An electron in a nanocrystal of tetrahedral symmetry with 34 facets

In nm, the crystal is cut out by x ≤ 3, x + y ≤ 5, x + y − z ≤ 5 and 2x + y + z ≤ 9, with their images under permutations of x, y and z and changes of two signs. Bound the lowest eigenvalue λ of the continuum −∇² with hard walls, and the confinement energy 38.1λ/m meV for an effective mass of m = 0.04 electron masses.

Bounds are rounded outwards (lower ones down, upper ones up). Gaps, percentages and energies in meV come from the printed bounds.

facet | copies | corners | area | distance from (0, 0, 0) | copies×area/distance
x = 3 | 6 | (3, −2, −1), (3, −1, −2), (3, 0, −2), (3, 2, 0), (3, 2, 1), (3, 1, 2), (3, 0, 2), (3, −2, 0) | 11 | 3 | 22
x + y = 5 | 12 | (3, 2, 0), (2, 3, 0), (2, 3, 1), (5/2, 5/2, 3/2), (3, 2, 1) | 5√2/4 | 5√2/2 | 6
x + y − z = 5 | 4 | (3, 0, −2), (2, 0, −3), (0, 2, −3), (0, 3, −2), (2, 3, 0), (3, 2, 0) | 13√3/2 | 5√3/3 | 78/5
2x + y + z = 9 | 12 | (3, 2, 1), (5/2, 5/2, 3/2), (9/4, 9/4, 9/4), (5/2, 3/2, 5/2), (3, 1, 2) | 5√6/8 | 3√6/2 | 5

The volume is 66 + 25 + 130/3 + 45/2 = 941/6, and a ball of that volume has a lower level (Faber–Krahn), so λ ≥ 0.8818. A trial state that is constant on scaled copies of the surface gives λ ≤ π²Σ(area/distance)/(3×volume) ≈ π²×48.600/(3×156.83), at most 1.020.

The section at height z or −z has the area S = 34 − 2z − z² for 0 ≤ z ≤ 1, 32 + 2z − 3z² for 1 ≤ z ≤ 3/2, 35 − 2z − 5z²/3 for 3/2 ≤ z ≤ 2, 51 − 14z + z²/3 for 2 ≤ z ≤ 9/4, 24 + 10z − 5z² for 9/4 ≤ z ≤ 5/2 and 74 − 30z + 3z² for 5/2 ≤ z ≤ 3. By Faber–Krahn in the plane it costs at least V = (2.4048255…)²π/S, so the lowest level of −f″ + Vf is a lower bound. With each slab's least V, integrate −f″ + Vf = 0.861f downwards from f(3) = 0:

down to z | largest S | V ≥ | −f′/f
2.8 | 13.52 | 1.34 | 5.03
2.6 | 16.28 | 1.11 | 2.54
2.4 | 19.20 | 0.946 | 1.69
2.2 | 21.813 | 0.832 | 1.26
2 | 24.33 | 0.746 | 0.989
1.8 | 26.00 | 0.698 | 0.798
1.6 | 27.53 | 0.659 | 0.653
1.4 | 28.92 | 0.628 | 0.536
1.2 | 30.08 | 0.604 | 0.437
1 | 31.00 | 0.586 | 0.351
0.8 | 31.76 | 0.572 | 0.274
0.6 | 32.44 | 0.560 | 0.202
0.4 | 33.04 | 0.549 | 0.134
0.2 | 33.56 | 0.541 | 0.068
0 | 34.00 | 0.534 | 0.0024

With no node and f still growing at the middle, λ ≥ 0.861. Among states even under x ↔ y and x ↔ −y, Liu's Crouzeix–Raviart bound (16174 faces) puts the first two levels above 0.863 and 1.61. Given the second, Lehmann–Goerisch turns each Ritz upper bound into a lower one, here with polynomials on 210 tetrahedra:

degree | functions | lower | upper | gap/upper | time
2 | 248 | 0.906 | 0.950 | 4.6% | 50 ms
3 | 867 | 0.9302 | 0.9320 | 0.19% | 0.1 s
4 | 2096 | 0.93106 | 0.93144 | 0.041% | 0.2 s
6 | 7224 | 0.931269 | 0.931321 | 0.0056% | 1.5 s

With 0.931269 ≤ λ ≤ 0.931321, the energy is 887.033 to 887.084 meV, of which Faber–Krahn proves 95% and the slices 92%. The lowest level that is odd under x ↔ y lies in [1.8659, 1.8680], by the same method, so it is 890.1 to 892.3 meV higher.